Nucleation of superconductivity in a film in a stepped magnetic field

The linearized Ginzburg–Landau operator H = −∂²/∂x² + (−i∂/∂y − A(x))² acts in the continuum strip, with ∂ψ/∂x = 0 at x = 0 and ∂ψ/∂x = 0 at x = 3. The field B = A′ is 0 for 0 < x < 2 and 1 for 2 < x < 3, and A(0) = 0. Enclose E, the bottom of the spectrum.

Bounds are rounded outwards (lower ones down, upper ones up), and the least values of G and the parabolas' minima are rounded down. Gaps come from the printed numbers.

Here A = 0 and x − 2 in turn. For ψ = e^(iky)f(x), the potential for f is (A − k)², with lowest level E(k).

From above, take f = 15 + 2x − x² on 0 < x < 3.
x | ∫f² | ∫f′² | ∫Af² | ∫A²f²
0 to 2 | 7366/15 | 8/3 | 0 | 0
2 to 3 | 2813/15 | 28/3 | 2609/30 | 5839/105
The best k is ⟨A⟩ ≈ 0.1282, with energy 0.0177 + 0.0819 − 0.0164, so E ≤ 0.084.

At k = 0.1, for any continuous F, expanding ∫(f′ + Ff)² ≥ 0 bounds E(k) by the least of G = F′ − F² + (A − 0.1)².
x | F | G | least
0 to 0.25 | 0.04x | 0.05 − 0.0016x² | 0.049
0.25 to 0.5 | 0.04x | 0.05 − 0.0016x² | 0.049
0.5 to 0.75 | 0.04x | 0.05 − 0.0016x² | 0.049
0.75 to 1 | 0.04x | 0.05 − 0.0016x² | 0.048
1 to 1.25 | 0.04x | 0.05 − 0.0016x² | 0.047
1.25 to 1.5 | 0.04x | 0.05 − 0.0016x² | 0.046
1.5 to 1.75 | 0.04x | 0.05 − 0.0016x² | 0.045
1.75 to 2 | 0.04x | 0.05 − 0.0016x² | 0.043
2 to 2.25 | −0.08 + 0.08x | 4.4836 − 4.1872x + 0.9936x² | 0.072
2.25 to 2.5 | 0.01 + 0.04x | 4.4499 − 4.2008x + 0.9984x² | 0.052
2.5 to 2.75 | 0.31 − 0.08x | 4.2339 − 4.1504x + 0.9936x² | 0.067
2.75 to 3 | 1.08 − 0.36x | 2.8836 − 3.4224x + 0.8704x² | 0.054
The boundary terms have the right sign, as F(0) = 0 ≥ 0 and F(3) = 0 ≤ 0, so E(0.1) ≥ 0.043, against an uncertified estimate of 0.076.

A ranges from 0 to 1, and beyond those k the potential only rises. In between, E(k) − k² is a minimum of functions linear in k, so it's concave and lies above its chords. Fine step potentials bound E(k) at each node:
k | E(k) ≥ | parabola below E back to the last node (rounded) | its minimum
0 | 0.089 | – | –
0.2 | 0.079 | k² − 0.2500k + 0.0890 | 0.073 at 0.13
1 | 0.683 | k² − 0.4450k + 0.1280 | 0.078 at 0.22
The weakest stretch, 0 to 0.2, gives E ≥ 0.073.

Finite elements at k = 0.128 give E ≤ 0.075454. Adding nodes where the bound is weakest, with each E(k) bounded to five places:
nodes | weakest k | lower | gap/max abs(B) | seconds
2 | 0.20 | 0.048 | 0.027 | 0.08
4 | 0.13 | 0.07532 | 1.3e-4 | 0.1
5 | 0.13 | 0.075421 | 3.3e-5 | 0.2
With 5 nodes, the parabolas stay above the unrounded upper bound outside [0.12, 0.14], so any minimizing k lies there.

At k = 0.128, ⟨x⟩ ≈ 1.37, ⟨(A − k)²⟩ ≈ 0.0670 and E″ ≈ 1.7, and the regions hold 0.73125 and 0.26875 of the state (uncertified).